Building Bazley's bound for ¹Σg⁺, ³Σu⁺ and ¹Σu⁺ in He₄⁶⁺ (line with spacings R, 2R/3 and R, R = 1.25 bohr)

Two electrons move in the continuum around fixed nuclei: He(1), He(2), He(3) and He(4) lie on a line in that order, with spacings R, 2R/3 and R, where R = 1.25. In atomic units Ĥ = h₁ + h₂ + 1/r₁₂, with h = −∇²/2 − 2/r_He(1) − 2/r_He(2) − 2/r_He(3) − 2/r_He(4). Energies omit the nuclear repulsion, 4/0.8333 + 2·4/1.25 + 2·4/2.0833 + 4/3.3333 ≈ 16.240. The point group is D∞h, of whose rotations about the z axis only multiples of 45° are used to sort the states. In each of the sectors ¹Σg⁺ (totally symmetric), ³Σu⁺ (transforming like z) and ¹Σu⁺, the levels are E₀ ≤ E₁ ≤ …, with each multiplet counted once. Which configurations carry the lower bound on E₀?

Bounds are rounded outwards (lower ones down, upper ones up). Gaps and percentages come from the printed numbers.

The states of h below −2.22 are counted by the eigenvalues above 1 of its Birman–Schwinger kernel. Expanding that in 1540 Sturmians, with a bound on the rest, shows that eigenvalue number 16 is at most 0.954, so there are only 15: 4×σg + 3×σu + 2×πu + πg + δg. Gaussian orbitals |i⟩ approximate those, and 2×πu + 2×σu + πg + 2×σg + δg more, marked °, allow for correlation. Bounds on their residuals prove h ≥ Σ eᵢ|i⟩⟨i| − 2.22(1 − P), where P projects on all 27. These are the main ones used below, with their radius about the centre of charge, their mean inverse distance from each kind of centre (which shows where they sit) and their e:

orbital | √⟨r²⟩ | ⟨1/r_He(1)⟩ | ⟨1/r_He(2)⟩ | e
1σg | 0.750 | 0.64 | 1.85 | −7.285
1σu | 1.34 | 0.97 | 1.14 | −5.692
2σg | 1.70 | 1.23 | 0.77 | −4.910
2σu | 1.62 | 1.01 | 1.15 | −3.960
1πu | 1.4 | 0.55 | 0.90 | −3.895
3σg | 1.8 | 0.51 | 0.73 | −3.115
1πg | 1.9 | 0.59 | 0.64 | −2.981
3σu | 2.5 | 0.55 | 0.47 | −2.391
4σg | 2.8 | 0.53 | 0.52 | −2.313
4σu° | 1.8 | 0.75 | 1.49 | −1.677
2πg° | 2.0 | 0.57 | 0.83 | −1.503
5σg° | 1.6 | 0.57 | 1.33 | −1.477
6σg° | 1.9 | 1.00 | 1.00 | −1.259

Without repulsion a configuration has its bare energy, the sum of its e. A state with an electron outside P is only known to lie above −7.285 − 2.22 = −9.505, a ceiling on every bound from these orbitals. Bazley's projection restores part of the repulsion: by Cauchy–Schwarz, 1/r₁₂ is at least the operator that is (Q r₁₂ Q)⁻¹ on a set Q of configurations and 0 elsewhere, so that replacement lowers every level. A bound is set either by an eigenvalue of the matrix inside Q or by something left outside. Q starts from the lowest configuration. Each later step adds the lowest one outside if that holds the bound down, and otherwise the one that gains most at that step. The first few give a certificate: with their bare energies D on a diagonal and a rounded matrix M ≥ Q r₁₂ Q, completing squares in D + M⁻¹ − x leaves as many negative ones as there are eigenvalues below x. That is done with the exact M⁻¹ and shown rounded, without terms under 0.0005, and rounding M and x can leave it a little below the table's row for the same configurations. The conclusions use each table's last row, and not these short certificates.

¹Σg⁺ has 6·7/2 (σg⊗σg) + 5·6/2 (σu⊗σu) + 4·5/2 (πu⊗πu) + 2·3/2 (πg⊗πg) + 2·3/2 (δg⊗δg) = 52 configurations. From above, 256 correlated Gaussians give −13.2902, which leaves 1.2798 to recover from bare (1σg)².

added to Q | its bare energy | bound set by | E₀ ≥ | recovered
(1σg)² | −7.285 − 7.285 = −14.570 | Q's matrix | −13.524 | 81.7%
1σg 2σg | −7.285 − 4.910 = −12.195 | Q's matrix | −13.491 | 84.3%
1σg 3σg | −7.285 − 3.115 = −10.400 | Q's matrix | −13.476 | 85.5%
(1σu)² | −5.692 − 5.692 = −11.384 | Q's matrix | −13.461 | 86.7%
1σu 2σu | −5.692 − 3.960 = −9.652 | Q's matrix | −13.446 | 87.8%
1σg 5σg° | −7.285 − 1.477 = −8.762 | Q's matrix | −13.436 | 88.6%
1σg 6σg° | −7.285 − 1.259 = −8.544 | Q's matrix | −13.429 | 89.2%
all 52 |  | Q's matrix | −13.362 | 94.4%

For the first three, with x = −13.478:

rows of M | rows of M⁻¹, to four decimals | diagonal of D + M⁻¹ − x
0.957  −0.267  −0.166 | 1.1122  0.1763  0.1040 | 0.0202
−0.267  1.704  −0.033 | 0.1763  0.6150  0.0271 | 1.8980
−0.166  −0.033  1.831 | 0.1040  0.0271  0.5561 | 3.6341

The quadratic form is about 3.634(v₃ + 0.029v₁ + 0.007v₂)² + 1.898(v₂ + 0.092v₁)² + 0.0009v₁². Outside Q nothing is below (1σu)² at −11.384, so E₀ ≥ −13.478, against the table's −13.476.

³Σu⁺ has 6·5 (σg⊗σu) + 4·2 (πu⊗πg) = 38 configurations. From above, 256 correlated Gaussians give −12.2766, which leaves 0.7004 to recover from bare 1σg 1σu.

added to Q | its bare energy | bound set by | E₀ ≥ | recovered
1σg 1σu | −7.285 − 5.692 = −12.977 | Q's matrix | −12.354 | 88.9%
1σu 2σg | −5.692 − 4.910 = −10.602 | Q's matrix | −12.330 | 92.4%
1σg 2σu | −7.285 − 3.960 = −11.245 | Q's matrix | −12.316 | 94.4%
2σg 2σu | −4.910 − 3.960 = −8.870 | Q's matrix | −12.308 | 95.5%
1πu 1πg | −3.895 − 2.981 = −6.876 | Q's matrix | −12.307 | 95.7%
2σu 4σg | −3.960 − 2.313 = −6.273 | Q's matrix | −12.305 | 95.9%
2σu 6σg° | −3.960 − 1.259 = −5.219 | Q's matrix | −12.303 | 96.2%
all 38 |  | Q's matrix | −12.289 | 98.2%

For the first three, with x = −12.317:

rows of M | rows of M⁻¹, to four decimals | diagonal of D + M⁻¹ − x
1.604  −0.421  −0.324 | 0.6742  0.1032  0.1171 | 0.0142
−0.421  2.464  0.253 | 0.1032  0.4282  −0.0456 | 2.1432
−0.324  0.253  1.643 | 0.1171  −0.0456  0.6387 | 1.7107

The quadratic form is about 2.143(v₂ + 0.048v₁ − 0.021v₃)² + 1.710(v₃ + 0.070v₁)² + 0.0009v₁². Outside Q nothing is below 1σg 3σu at −9.676, so E₀ ≥ −12.317, against the table's −12.316.

¹Σu⁺ has 6·5 (σg⊗σu) + 4·2 (πu⊗πg) = 38 configurations. From above, 256 correlated Gaussians give −11.9801, which leaves 0.9969 to recover from bare 1σg 1σu.

added to Q | its bare energy | bound set by | E₀ ≥ | recovered
1σg 1σu | −7.285 − 5.692 = −12.977 | Q's matrix | −12.141 | 83.9%
1σg 2σu | −7.285 − 3.960 = −11.245 | Q's matrix | −12.081 | 89.9%
1σu 2σg | −5.692 − 4.910 = −10.602 | Q's matrix | −12.073 | 90.7%
1σg 4σu° | −7.285 − 1.677 = −8.962 | Q's matrix | −12.067 | 91.3%
1πu 1πg | −3.895 − 2.981 = −6.876 | Q's matrix | −12.061 | 91.9%
1πu 2πg° | −3.895 − 1.503 = −5.398 | Q's matrix | −12.056 | 92.4%
1σu 5σg° | −5.692 − 1.477 = −7.169 | Q's matrix | −12.051 | 92.9%
all 38 |  | Q's matrix | −12.024 | 95.6%

For the first three, with x = −12.075:

rows of M | rows of M⁻¹, to four decimals | diagonal of D + M⁻¹ − x
1.197  −0.473  0.197 | 0.9546  0.2741  −0.0660 | 0.0526
−0.473  1.560  −0.362 | 0.2741  0.7624  0.1649 | 1.5924
0.197  −0.362  1.346 | −0.0660  0.1649  0.7970 | 2.2700

The quadratic form is about 2.270(v₃ − 0.029v₁ + 0.073v₂)² + 1.580(v₂ + 0.176v₁)² + 0.0015v₁². Outside Q nothing is below 1σg 3σu at −9.676, so E₀ ≥ −12.075, against the table's −12.073.

Taking out of the full Q every configuration with an orbital of one symmetry lowers the bounds by:

orbitals | ¹Σg⁺ | ³Σu⁺ | ¹Σu⁺
σg | 1.208 (to bare (1σg)²) | 0.688 (to bare 1σg 1σu) | 0.953 (to bare 1σg 1σu)
σu | 0.053 | 0.688 (to bare 1σg 1σu) | 0.953 (to bare 1σg 1σu)
πu | 0.029 | 0.005 | 0.015
πg | 0.002 | 0.005 | 0.015
δg | 0.001 | unused | unused

The full bounds took 18 s. In the vector that attains each (uncertified), the slack comes from the projected repulsion and from replacing h by e. Those two parts reach from the unrounded bound up to that vector's own true energy, and so need not add up to the gap to the Gaussians' upper bound. That gap is also given relative to the ionization energy (the ion's ground energy, from a separate trial function, less this level's upper bound: −7.284 + 13.290 = 6.006 for ¹Σg⁺, −7.284 + 12.276 = 4.992 for ³Σu⁺, −7.284 + 11.980 = 4.696 for ¹Σu⁺).

sector | leading weights | true − projected repulsion | ⟨h₁ + h₂⟩ − bare | gap
¹Σg⁺ | (1σg)² 0.977, 1σg 2σg 0.013, (1σu)² 0.0041 | 1.2163 − 1.1369 = 0.0794 | 0.0043 | 0.0718 (1.2%)
³Σu⁺ | 1σg 1σu 0.988, 1σg 2σu 0.0067, 1σu 2σg 0.0043 | 0.6722 − 0.6621 = 0.0101 | 0.0034 | 0.0124 (0.25%)
¹Σu⁺ | 1σg 1σu 0.949, 1σg 2σu 0.045, 1σu 2σg 0.0027 | 0.9064 − 0.8586 = 0.0478 | 0.0045 | 0.0439 (0.93%)